Weighted clusters for a compass-type model on a four-coordinated tetragonal net, K = (0.2, 1)

Spins 1/2 with Pauli matrices σ = (X, Y, Z) sit on an infinite four-coordinated tetragonal net. Its 3D cell has four sites (A1 to A4), and A4(0,0,−1) is A4 shifted by (0,0,−1) cells. Each cell's eight bonds form two symmetry classes:
class 1, K₁ = 0.2: x-bonds A1–A2, A1–A4(0,0,−1), A2–A3, A3–A4 (making chains)
class 2, K₂ = 1: y-bonds A1–A3(−1,0,1), A1–A3(−1,0,−1); z-bonds A2–A4(0,1,1), A2–A4(0,1,−1) (making chains)
H = Σ K σᵞᵢσᵞⱼ counts each bond once. Here γ is the bond's own axis. Bound the ground-state energy per site, e.

Bounds are rounded outwards (lower ones down, upper ones up), and a tiny safety margin can shift even round values. Gaps and percentages come from the printed numbers.

Let k₁, k₂ be the means of ⟨σᵞσᵞ⟩ over each class. Then e = 0.2 k₁ + k₂. A symmetry that permutes the bonds' axes permutes X, Y and Z with them, by a rotation that includes time reversal if the permutation is odd. A site's half of its bonds splits by axis into anticommuting sums, with norms (0.2, 1) at A1. Their squares add, so e ≥ −√(0.2² + 1²) ≥ −1.0199.

Any state bounds e from above. These repeat a unit along the given cell vectors, perhaps with commuting or disjoint gates on top, so that interval arithmetic can evaluate them on the infinite lattice.
optimized unit | repeated by | e ≤
four unentangled spins | (1,0,0) (0,1,0) (0,0,1) | −1 + 10⁻⁶
four spins with 8 commuting gates exp(−iθSᶻSᶻ), one a bond, in local axes | (1,0,0) (0,1,0) (0,0,1) | −1.0049
one 12-site cluster | (1,0,0) (0,1,0) (0,0,3) | −1.0012
one 12-site cluster joined by two 4-site gates | (1,0,0) (0,1,0) (0,0,3) | −1.0016

For Anderson's cluster bound, spread one cell's total couplings, 0.8 for k₁ and 4 for k₂, over the matching terms in a cluster, to make an operator W. Averaged over its symmetry copies, ⟨W⟩ = 4e in the ground state, so e ≥ λ/4 for its lowest eigenvalue λ. The weights can be tuned, and other terms added with weights that cancel over equivalent places, since neither changes that average. These are five of 38 clusters tried with tuned weights, each the best trade-off of bound and simplicity in its size range, except IV, picked as a weaker contrast:
I, a class-1 bond with four of its six neighbours: A1, A2, A3, A4(0,0,−1), A3(−1,0,1), A4(0,1,−1)
II, a hexagon with two of its twelve neighbours: A1, A4(0,0,−1), A2(0,−1,0), A4(0,0,1), A1(0,0,2), A3(−1,0,1), A1(0,−1,0), A4(−1,0,1)
III, a hexagon with four of its twelve neighbours: A1, A4(0,0,−1), A2(0,−1,0), A4(0,0,1), A1(0,0,2), A3(−1,0,1), A2, A3(0,0,1), A1(0,−1,0), A4(−1,0,1)
IV, a decagon: A1, A2, A3, A4, A1(0,0,1), A3(−1,0,0), A4(−1,0,0), A1(−1,0,1), A2(−1,0,1), A3(−1,0,1)
V, a hexagon with six of its twelve neighbours: A1, A4(0,0,−1), A2(0,−1,0), A4(0,0,1), A1(0,0,2), A3(−1,0,1), A2, A3(0,0,1), A1(0,−1,0), A4(−1,0,1), A3(−1,0,−1), A2(0,−1,2)

The table has certified lower bounds on e, with the number of free weights in brackets. The gap is from a row's best bound to the best trial state's energy, relative to that energy's magnitude, 1.0049.
cluster | sites | bonds by class | equal weights | tuned weights | added pair terms | added four-site terms | gap | seconds
I | 6 | 3+2 | −1.0123 | −1.0111 (1) | −1.0111 (3) | none free | 0.62% | 0.2
II | 8 | 4+4 | −1.0102 | −1.0102 (2) | −1.0102 (13) | not run | 0.53% | 0.1
III | 10 | 6+4 | −1.0092 | −1.0075 (3) | −1.0075 (22) | not run | 0.26% | 0.4
IV | 10 | 8+2 | −1.1050 | −1.0199 (1) | −1.0199 (8) | not run | 1.5% | 0.3
V | 12 | 6+6 | −1.0090 | −1.0072 (4) | −1.0054 (38) | not run | 0.050% | 24
On V, tuned weights close 44% of the gap from −1.0090 and added pair terms 44%. The 8 sites of II beat the 10 of IV by 0.0097.

Number the sites of I from 1 to 6. Each row's terms share its weight evenly.
for | terms | equal weight | mean in a ground state of that W | tuned weight
k₁ | 1–2 | 4/15 | −0.086 | 0.4
k₁ | 1–4, 2–3 | 8/15 | −0.150 | 0.4
k₂ | 1–5, 2–6 | 4 | −0.987 | 4
Equal weights let k₁ be −0.150 on 1–4 but −0.086 on the equivalent 1–2. Tuning gives these two terms the weights 0.20 and 0.40, and both means become −0.115 in a mixture of the tuned W's lowest states. With these rounded weights, interval Cholesky factorization proves W ≥ −4.0442, so e ≥ −1.0111.

The best lower bound is the table's entry for V with added pair terms, whose certificate isn't printed. So −1.0054 ≤ e ≤ −1.0049. Diagonalizing 16 sites with periods (1,0,0) (0,1,2) (0,1,−2) gives an uncertified −1.0050.

Retuning cluster III, without added terms, at other values of K₁ gives these bounds, beside its uncertified means:
K₁ | e ≥ | k₁ | k₂
−0.4 | −1.0333 | 0.19 | −0.96
−0.2 | −1.0075 | 0.08 | −0.99
0 | −1.0001 | 0.00 | −1.00
0.4 | −1.0333 | −0.19 | −0.96
0.6 | −1.0846 | −0.33 | −0.88
1 | −1.2863 | −0.66 | −0.62
Used as a trial state at another K₁, the original ground state has energy e + (k₁)(K₁ − 0.2), which can't be below that row's bound. Since e ≤ −1.0049, K₁ = 0.4 gives k₁ ≥ (−1.0333 + 1.0049)/0.2 ≥ −0.142 and K₁ = 0 gives k₁ ≤ (−1.0001 + 1.0049)/(−0.2) ≤ −0.024.